Lehmann's bounds on four ¹A₁ levels of two electrons on three charges 5/4 (isosceles triangle with apex angle 120°, R = 1.25 bohr)

Two electrons move in the continuum around fixed point charges: X(1) and X(3) are each a distance R from X(2), at an angle of 120°, where R = 1.25. In atomic units Ĥ = h₁ + h₂ + 1/r₁₂, with h = −∇²/2 − (5/4)/r_X(1) − (5/4)/r_X(2) − (5/4)/r_X(3). Energies omit the Coulomb energy among the centres, 2·(25/16)/1.25 + (25/16)/2.165 ≈ 3.222. The point group is C2v, with X(1) at (0, 1.08, −0.21), X(2) at (0, 0, 0.42) and X(3) at (0, −1.08, −0.21). In the sector ¹A₁ (totally symmetric), the levels are E₀ ≤ E₁ ≤ …, with each multiplet counted once. Enclose the lowest few together.

Energy bounds are rounded outwards (lower ones and ρ down, upper ones up), and certified gaps are rounded up. Heights above E₀ and their percentages come from the printed bounds.

The states of h below −0.33 are counted by the eigenvalues above 1 of its Birman–Schwinger kernel. Expanding that in 1518 Sturmians, with a bound on the rest, shows that eigenvalue number 31 is at most 0.967, so there are only 30: 13×a₁ + 7×b₂ + 7×b₁ + 3×a₂. Gaussian orbitals |i⟩ approximate those, and 6×a₁ + 3×b₂ + a₂ + 3×b₁ more allow for correlation. Bounds on their residuals prove h ≥ Σ eᵢ|i⟩⟨i| − 0.33(1 − P), where P projects on all 43. These are the main ones used below, with their radius about the centre of charge, their mean inverse distance from each kind of centre (which shows where they sit) and their e:

orbital | √⟨r²⟩ | ⟨1/r_X(1)⟩ | ⟨1/r_X(2)⟩ | e
1a₁ | 1.09 | 0.92 | 1.36 | −2.8179
1b₂ | 1.55 | 1.03 | 0.74 | −1.9530
2a₁ | 1.79 | 0.67 | 0.87 | −1.4603
3a₁ | 2.6 | 0.48 | 0.61 | −1.1021
4a₁ | 2.7 | 0.53 | 0.45 | −0.9101
5a₁ | 3.3 | 0.35 | 0.37 | −0.7134
6a₁ | 4.1 | 0.32 | 0.37 | −0.6796

Without repulsion a configuration has its bare energy, the sum of its e. A state with an electron outside P is only known to lie above −2.8179 − 0.33 = −3.1479, a ceiling on every bound from these orbitals. Bazley's projection restores part of the repulsion: by Cauchy–Schwarz, 1/r₁₂ is at least the operator that is (Q r₁₂ Q)⁻¹ on a set Q of configurations and 0 elsewhere, so that replacement lowers every level.

Alone in Q, a configuration is lifted by 1/⟨r₁₂⟩, which is less than its true ⟨1/r₁₂⟩, while the others stay at their bare energies. The lowest few are:

sector | configuration | bare | ⟨r₁₂⟩ | bare + 1/⟨r₁₂⟩ | ⟨1/r₁₂⟩
¹A₁ | (1a₁)² | −2.8179 − 2.8179 = −5.6358 | 1.401 | −4.92 | 0.937
¹A₁ | 1a₁ 2a₁ | −2.8179 − 1.4603 = −4.2782 | 1.761 | −3.71 | 0.783
¹A₁ | 1a₁ 3a₁ | −2.8179 − 1.1021 = −3.9200 | 2.548 | −3.53 | 0.564
¹A₁ | (1b₂)² | −1.9530 − 1.9530 = −3.9060 | 1.960 | −3.40 | 0.735
¹A₁ | 1a₁ 4a₁ | −2.8179 − 0.9101 = −3.7280 | 2.696 | −3.36 | 0.482
¹A₁ | 1a₁ 5a₁ | −2.8179 − 0.7134 = −3.5313 | 3.296 | −3.23 | 0.367
¹A₁ | 1a₁ 6a₁ | −2.8179 − 0.6796 = −3.4975 | 3.934 | −3.24 | 0.345

That projection supplies a ρ ≤ Eₙ. Take the lowest n Ritz functions ψ of K correlated Gaussians, with upper bounds λ and residuals r = (Ĥ − λ)ψ. If their matrix of (Ĥ − x)(Ĥ − ρ) has k negative eigenvalues, then at least k levels lie between x and ρ, so Eₙ₋ₖ > x. That is Lehmann's bound. Even with half its kinetic energy, h is certified to stay above −3.8. So with T the electrons' kinetic energy and any s > 0, Ĥ + c ≥ (T + s)/2 for c = 7.6 + s/2. Dividing the product by Ĥ + c gives a weighted bound, in which (ρ + c)μ takes the place of ‖r‖² when x is near λ, for a certified μ ≥ 2⟨r|(T + s)⁻¹|r⟩. For comparison, "one by one" estimates the gap from applying that to single functions from the top down, each taking as its ρ the better of the result for the level above and Bazley's bound on it.

¹A₁ has 19·20/2 (a₁⊗a₁) + 10·11/2 (b₂⊗b₂) + 10·11/2 (b₁⊗b₁) + 4·5/2 (a₂⊗a₂) = 310 configurations. With Q made from the lowest orbitals:

orbitals | size of Q | E₀ ≥ | E₁ ≥ | E₂ ≥ | E₃ ≥ | E₄ ≥
1 | 1 | −4.9220 | −4.2782 | −3.9200 | −3.9060 | −3.7280
2 | 2 | −4.9052 | −4.2782 | −3.9200 | −3.7280 | −3.5313
3 | 4 | −4.8952 | −3.9200 | −3.7280 | −3.7018 | −3.5313
4 | 5 | −4.8920 | −3.9200 | −3.7280 | −3.7018 | −3.5313
6 | 12 | −4.8750 | −3.6986 | −3.5313 | −3.5101 | −3.4975
9 | 18 | −4.8729 | −3.6943 | −3.5313 | −3.5042 | −3.4975
13 | 34 | −4.8697 | −3.6814 | −3.5024 | −3.3972 | −3.3846
30 | 153 | −4.8621 | −3.6754 | −3.4908 | −3.3923 | −3.2459
36 | 211 | −4.8570 | −3.6664 | −3.4895 | −3.3877 | −3.2369
43 | 310 | −4.8233 | −3.6428 | −3.4652 | −3.3780 | −3.2207

Take n = 4, ρ = −3.221, s = 2 and c = 8.6. In brackets is each Ritz value's gap to its weighted lower bound, with both rounded outwards:

K | λ₀ | λ₁ | λ₂ | λ₃ | seconds
8 | −4.737 (3.069) | −3.484 (2.737) | −3.354 (2.346) | −3.248 (1.843) | 0.6
16 | −4.769 (0.696) | −3.575 (1.345) | −3.413 (1.321) | −3.318 (1.153) | 1.1
32 | −4.783 (0.061) | −3.608 (0.706) | −3.441 (0.460) | −3.351 (0.483) | 3.0
64 | −4.789 (0.011) | −3.618 (0.071) | −3.448 (0.132) | −3.365 (0.166) | 7.8
128 | −4.7905 (0.0019) | −3.620 (0.012) | −3.449 (0.015) | −3.3684 (0.0325) | 24
256 | −4.79074 (0.00019) | −3.6203 (0.0016) | −3.4499 (0.0018) | −3.3688 (0.0042) | 85

At K = 256, the certified gaps compare with the estimates from the matrix's diagonal alone:

level | ‖r‖²/(ρ − λ) | unweighted gap | μ(ρ + c)/(ρ − λ) | weighted gap | one by one
E₀ | 0.109/1.56974 ≈ 0.069 | 0.071 | 5.29×10⁻⁵·5.379/1.56974 ≈ 0.00018 | 0.00019 | 0.00023
E₁ | 0.103/0.3993 ≈ 0.26 | 0.52 | 0.000110·5.379/0.3993 ≈ 0.0015 | 0.0016 | 0.0034
E₂ | 0.0891/0.2289 ≈ 0.39 | 0.43 | 6.87×10⁻⁵·5.379/0.2289 ≈ 0.0016 | 0.0018 | 0.0047
E₃ | 0.113/0.1478 ≈ 0.76 | 0.47 | 0.000114·5.379/0.1478 ≈ 0.0041 | 0.0042 | 0.0041

level | leading configurations (uncertified) | best enclosure | height above E₀
E₀ | (1a₁)² 95% | [−4.79093, −4.79074] | —
E₁ | 1a₁ 2a₁ 84%, 1a₁ 6a₁ 7% | [−3.6219, −3.6203] | [1.16884, 1.17063] (±0.077%)
E₂ | 1a₁ 3a₁ 79%, 1a₁ 7a₁ 11% | [−3.4517, −3.4499] | [1.33904, 1.34103] (±0.074%)
E₃ | 1a₁ 4a₁ 59%, (1b₂)² 33% | [−3.3730, −3.3688] | [1.41774, 1.42213] (±0.15%)